Glauber dynamics of a lattice gas on the three-leg tube

Every site of the three-leg tube (each site has 2 leg bonds and 2 rung bonds) has a particle (●) or none (○). A configuration's weight has a factor 1/3 per leg bond with both ends occupied, 2 per rung bond with both ends occupied and 2/3 per particle. At rate 1 each site is redrawn given the rest. Bound the generator's least nonzero decay rate Δ, for all large periodic systems whose length is a multiple of 6 cells.

All bounds and ranges are rounded outwards (lower limits down, upper ones up). The percentage width comes from the printed bounds.

Dobrushin's bound. A one-site difference between two coupled copies heals at rate 1. It spreads to a neighbour no faster than its influence, the total variation by which it changes that neighbour's law. So Δ ≥ 1 − Σ influence. Throughout, outside neighbours are treated as independent, even if shared or adjacent, which only adds cases. A site's law, as one neighbour (the partner) changes, with one row for each value of its odds:
other neighbours | odds ●:○ without the partner | P(●) if the partner is ●, ○ | influence
leg bond:
leg ●, rung ●● | 8:9 | 8/35, 8/17 | 144/595
leg ●, rung ●○ | 4:9 | 4/31, 4/13 | 72/403
leg ●, rung ○○ | 2:9 | 2/29, 2/11 | 36/319
leg ○, rung ●● | 8:3 | 8/17, 8/11 | 48/187
leg ○, rung ●○ | 4:3 | 4/13, 4/7 | 24/91
leg ○, rung ○○ | 2:3 | 2/11, 2/5 | 12/55
rung bond:
leg ●●, rung ● | 4:27 | 8/35, 4/31 | 108/1085
leg ●●, rung ○ | 2:27 | 4/31, 2/29 | 54/899
leg ●○, rung ● | 4:9 | 8/17, 4/13 | 36/221
leg ●○, rung ○ | 2:9 | 4/13, 2/11 | 18/143
leg ○○, rung ● | 4:3 | 8/11, 4/7 | 12/77
leg ○○, rung ○ | 2:3 | 4/7, 2/5 | 6/35
Here 1 − (2·24/91 + 2·6/35) gives Δ ≥ 59/455.

Pairs. Minus the generator is a sum H of projectors hₓ = 1 − (conditional average over site x), which commute unless adjacent, so H² ≥ H + Σ{h,h′} over bonds. Also {h,h′} ≥ −c(h + h′), with c the two sites' maximal correlation given the rest. The largest distinct values:
bond | their odds without each other | joint weights | c²
leg | 4:3, 4:3 | [[16,36], [36,27]] | 864²/(52·63·52·63) = 576/8281
rung | 2:3, 2:3 | [[8,6], [6,9]] | 36²/(14·15·14·15) = 36/1225
So the largest c on each bond equals the largest influence, and this gains nothing on Dobrushin.

The coefficient of h may depend on the other sites, which h leaves alone. An exact check shows {h,h′} + ah + a′h′ ≥ 0 with these a, listed by the site's odds without its partner, for partner ●, ○:
leg bond: 8:9 → 0.33, 0.21; 4:9 → 0.31, 0.16; 8:3 → 0.29, 0.21; 2:9 → 0.22, 0.11; 4:3 → 0.34, 0.22; 2:3 → 0.35, 0.18
rung bond: 4:27 → 0.06, 0.15; 2:27 → 0.01, 0.17; 4:9 → 0.14, 0.19; 4:3 → 0.18, 0.2; 2:9 → 0.09, 0.16; 2:3 → 0.15, 0.2
Over its bonds, a site's a add up, for example, to 2·0.33 + 2·0.06 = 0.78 amid leg ●●, rung ●●; 0.21 + 0.29 + 2·0.14 = 0.78 amid leg ●○, rung ●●; 0.16 + 0.34 + 0.19 + 0.09 = 0.78 amid leg ●○, rung ●○; 0.11 + 0.35 + 2·0.16 = 0.78 amid leg ●○, rung ○○; 2·0.21 + 2·0.18 = 0.78 amid leg ○○, rung ●●; 2·0.22 + 0.2 + 0.15 = 0.79 amid leg ○○, rung ●○; 2·0.18 + 2·0.2 = 0.76 amid leg ○○, rung ○○. The largest possible sum is 0.79, so Δ ≥ 0.21.

Clusters. A semidefinite program shares the products in H² among the bonds and the connected sets of k sites, so that each set's Σb{h,h′} + Σah is ≥ 0 for every boundary. Then Δ ≥ 1 − Σa, summed over the sets that contain a site.
k | shapes | boundary cases | Δ ≥ (each a constant) | Δ ≥ (each a depends on the neighbours) | unknowns in the latter | seconds
2 | 2 | 42 | 0.129 | 0.241 | 24 | 0.05
3 | 3 | 259 | 0.160 | 0.260 | 100 | 0.4
4 | 7 | 1645 | 0.184 | 0.272 | 273 | 21
Without the positive products of non-neighbours, k = 4 gives 0.268.

Upper bound. Δ ≤ ⟨H²⟩/⟨H⟩ for any test function. Take Σεₓuₓ, with u = 1, 0 on ●, ○ and ε changing sign across leg bonds only. With dₓ = hₓuₓ, the ratio is 1 + 2Σ_bonds Re(ε*ε′)⟨dd′⟩/Σ_sites |ε|²⟨d²⟩. Each average lies between its extremes over all boundary conditions of a surrounding patch:
patch | ⟨d²⟩ | ⟨dd′⟩ leg | ⟨dd′⟩ rung | Δ ≤
8 sites (0.02 s) | 0.156 to 0.218 | 0.029 to 0.0481 | −0.0341 to −0.0193 | 0.557
10 sites (0.03 s) | 0.173 to 0.214 | 0.032 to 0.047 | −0.0332 to −0.0228 | 0.488
14 sites (0.04 s) | 0.179 to 0.202 | 0.0367 to 0.0439 | −0.0299 to −0.0245 | 0.395
20 sites (0.8 s) | 0.187 to 0.196 | 0.0381 to 0.0406 | −0.0283 to −0.0264 | 0.342
Per cell, the last is 1 + (−6·0.0381 − 6·0.0264)/(3·0.196). So 0.272 ≤ Δ ≤ 0.342, a width of 20% of the upper bound.